Certified bond orders and spin densities of a seven-site cluster with 10 bonds in the extended Hubbard model

The seven sites have one orbital each, and the 10 bonds are 1–2–…–7, 1–6, 2–7, 3–7 and 5–7. The Hamiltonian is H = −t Σ hᵢⱼ + U Σ nᵢ↑nᵢ↓ + V Σ (nᵢ − 1)(nⱼ − 1), where hᵢⱼ = Σσ (c†ᵢσ cⱼσ + h.c.) hops along a bond. Here t = −1, U = 3 and V = 0.5 on the bonds, so energies are in units of |t|.

Consider the lowest state of this finite lattice model with seven electrons and total spin S = Sᶻ = 1/2, or the equal mixture if there are several. We bound its expectation values of 11 local operators X, such as h₂₇, Sᶻ₇, n₁↑n₁↓ and S₂·S₃. A bond's order is ⟨hᵢⱼ⟩/2.

Bounds are rounded outwards (lower ones down, upper ones up, after a tiny safety margin that can shift even round values). Ratios and percentages come from the printed numbers.

The one-electron levels are −2 (twice), −1, 0, 1 (twice) and 3, so seven free electrons leave an open shell, with one in the orbital at 0. Site by site, the frontier orbital is (0.58, 0, 0, 0.58, 0, 0, −0.58) at 0. A Lanczos vector of spin 1/2 over 1225 determinants shows that the lowest doublet has ⟨H⟩ ≤ −6.2878, against −5.7048 for the best determinant found, a correlation energy of 0.5830. So that doublet's ⟨X⟩ lies between the least and greatest values over all moments that obey its ceiling on ⟨H⟩, make ⟨A†B⟩ a positive semidefinite matrix, and have ⟨A†Z⟩ = 0 for Z = Σnᵢ − 7 and the total Sᶻ − 1/2 and S⁺. They are also invariant under the four permutations of the sites that preserve H. A and B run over 1, cᵢσ, nᵢ, nᵢ↑nᵢ↓, cᵢ↑cᵢ↓ and the spins Sᵢ and the families below, together with adjoints, spin-rotated images and i ↔ j.

level | added | moments | ⟨H⟩ ≥ | room under the ceiling | room/correlation energy | seconds for all X
1 | nᵢ↓cᵢ↑ on the 7 sites | 141 | −7.3272 | 1.0394 | 178% | 1.6
2 | c†c and cc on all 21 pairs (the D, Q and G conditions) | 601 | −6.4658 | 0.1780 | 31% | 21
3 | Sᶻᵢcⱼ↑ + S⁻ᵢcⱼ↓ on the 10 bonds; nᵢcⱼ↑ on the 10 bonds; c†ⱼ↓cᵢ↑cᵢ↓ on the 10 bonds | 1332 | −6.3809 | 0.0931 | 16% | 66
4 | stationarity conditions, ⟨[H, A†B]⟩ = 0, true of any eigenstate, for A and B of the form cᵢ↑ or nᵢ↓cᵢ↑ | 1352 | −6.3785 | 0.0907 | 16% | 84

Each end of each interval on ⟨X⟩ has its own verified certificate.

X | free electrons | level 1 | level 2 | level 3 | level 4 | symmetry-averaged trial state
h₁₂ | −1.067 | [−1.37, −0.46] | [−1.19, −0.78] | [−1.151, −0.875] | [−1.073, −0.946] | −1.029
h₂₃ | −1.267 | [−1.67, −0.17] | [−1.35, −0.81] | [−1.296, −0.917] | [−1.221, −0.985] | −1.139
h₂₇ | −0.800 | [−1.00, −0.19] | [−0.90, −0.50] | [−0.854, −0.561] | [−0.791, −0.656] | −0.729
h₂₇ − h₂₃ | 0.467 | [−0.68, 1.26] | [0.02, 0.75] | [0.140, 0.662] | [0.236, 0.534] | 0.410
Sᶻ₁ | 0.167 | [−0.23, 0.35] | [0.07, 0.28] | [0.096, 0.255] | [0.123, 0.224] | 0.187
Sᶻ₂ | 0.000 | [−0.10, 0.27] | [−0.054, 0.041] | [−0.048, 0.022] | [−0.038, 0.017] | −0.025
Sᶻ₇ | 0.167 | [−0.25, 0.49] | [0.02, 0.37] | [0.080, 0.339] | [0.128, 0.277] | 0.225
n₁↑n₁↓ | 0.160 | [−0.01, 0.43] | [0.034, 0.210] | [0.054, 0.185] | [0.093, 0.140] | 0.117
n₇↑n₇↓ | 0.293 | [−0.01, 0.70] | [0.04, 0.36] | [0.078, 0.316] | [0.141, 0.245] | 0.194
S₂·S₃ | −0.150 | [−0.66, 0.66] | [−0.33, −0.09] | [−0.300, −0.133] | [−0.273, −0.151] | −0.210
S₂·S₇ | −0.060 | [−0.52, 0.19] | [−0.155, −0.024] | [−0.133, −0.038] | [−0.121, −0.048] | −0.080

Level 2 proves that ⟨h₂₇⟩ > ⟨h₂₃⟩. Level 4 proves that the interaction lowers ⟨n₁↑n₁↓⟩ and that the interaction lowers ⟨S₂·S₃⟩. No level proves that the spin density on site 2 is negative, as in the trial state. Subtracting level 4's intervals of h₂₇ and h₂₃ would give [0.194, 0.565], 1.24 times as wide as bounding the difference itself. Stationarity narrows the intervals by 21% for Sᶻ₂ up to 64% for n₁↑n₁↓.

A worse trial state raises the ceiling. At level 3 the interval for h₂₃ then grows like this:

ceiling raised by | room | interval | width/√room
0 | 0.0931 | [−1.296, −0.917] | 1.2
0.09 | 0.1831 | [−1.362, −0.823] | 1.3
0.3 | 0.3931 | [−1.467, −0.649] | 1.3
1 | 1.0931 | [−1.677, −0.174] | 1.4

From the first row to the third, the width goes as the room to the power 0.53, near the ½ expected if the least energy at fixed ⟨X⟩ is quadratic in ⟨X⟩.